The low levels of Li₂H₂⁷⁺ as a piece of the square lattice

Nuclei 1–4, of charges 3, 3, 1, 1, are fixed in the xy plane at (0,0), (0,1), (1,1) and (2,1). An electron in ℝ³, at distances r₁, …, r₄ from them, has H = −½Δ − 3/r₁ − 3/r₂ − 1/r₃ − 1/r₄ in atomic units. Which levels lie below −3.78125, and in what order?

Bounds are rounded outwards (lower ones down, upper ones up). Gaps come from the printed bounds.

The point group is Cs, and no two sites are equivalent. Its 2 symmetry sectors are named here by a function that belongs to each, about the centroid, (s) being the invariant one. The second level of (s) is called 2(s). One s orbital on each of the 4 sites spans 4×(s), and the 12 p orbitals span 8×(s) and 4×(z).

The table gives the distances Rᵢⱼ and, from their unrounded values, the potential of the other charges Zⱼ and ⟨H⟩ (rounded up) in each nucleus's own 1s orbital.
site | to 1 | to 2 | to 3 | to 4 | Σ Zⱼ/Rᵢⱼ | 1s energy
1 | 0 | 1 | 1.41 | 2.24 | 4.15 | −8.62
2 | 1 | 0 | 1 | 2 | 4.50 | −8.96
3 | 1.41 | 1 | 0 | 1 | 6.12 | −5.23
4 | 2.24 | 2 | 1 | 0 | 3.84 | −3.93

By Birman–Schwinger, the levels below −(2.75)²/2 are as many as the eigenvalues above 2.75 of Σ ZᵢPᵢₙ/n, where Zᵢ is site i's charge and Pᵢₙ projects on its shell n of Sturmians (hydrogen orbitals with exponent 2.75) in the inner product of −½Δ + 3.78125. Past shell N, replacing 1/n by 0 can only lower that count, and by 1/(N+1) only raise it. The larger count is finite once 8/(N+1) < 2.75, from N = 2 on. Interval arithmetic gives these numbers of levels in each sector, and of states in all:
N | (s) | (z) | states | time
2 | 2–12 | 0–4 | 2–16 | 10 ms
3 | 3–7 | 1 | 4–8 | 20 ms
4 | 3–5 | 1 | 4–6 | 20 ms
6 | 4 | 1 | 5 | 60 ms
So exactly 5 states, not counting spin, lie below −3.78125.

Moving the exponent from 2.75 until a count changes encloses each level E.
level | N=4 (0.1 s) | N=6 (0.2 s) | N=10 (2.5 s) | functions | last gap/(−E)
1(s) | [−9.97, −8.91] | [−9.72, −9.35] | [−9.619, −9.528] | 880 | 1%
2(s) | [−8.31, −6.64] | [−7.87, −7.20] | [−7.69, −7.52] | 880 | 2%
3(s) | [−5.54, −5.11] | [−5.46, −5.34] | [−5.425, −5.402] | 880 | 0.4%
4(s) | [−4.25, −3.63] | [−4.11, −3.96] | [−4.069, −4.042] | 880 | 0.7%
1(z) | [−4.79, −4.39] | [−4.717, −4.634] | [−4.7023, −4.6928] | 660 | 0.2%
Of 4 pairs of levels in different sectors, these columns order 4, 4 and 4. N = 10 proves 1(s) < 2(s) < 3(s) < 1(z) < 4(s).

The first excitation, to 2(s), costs between 1.83 and 2.10.

With all lengths times 0.5, N = 10 gives 1(s) in [−14.035, −14.000], 2(s) in [−8.092, −8.042], 3(s) in [−7.088, −7.070], 1(z) in [−6.0743, −6.0706] and 4(s) in [−5.139, −5.121]. So these levels have the same order at both sizes.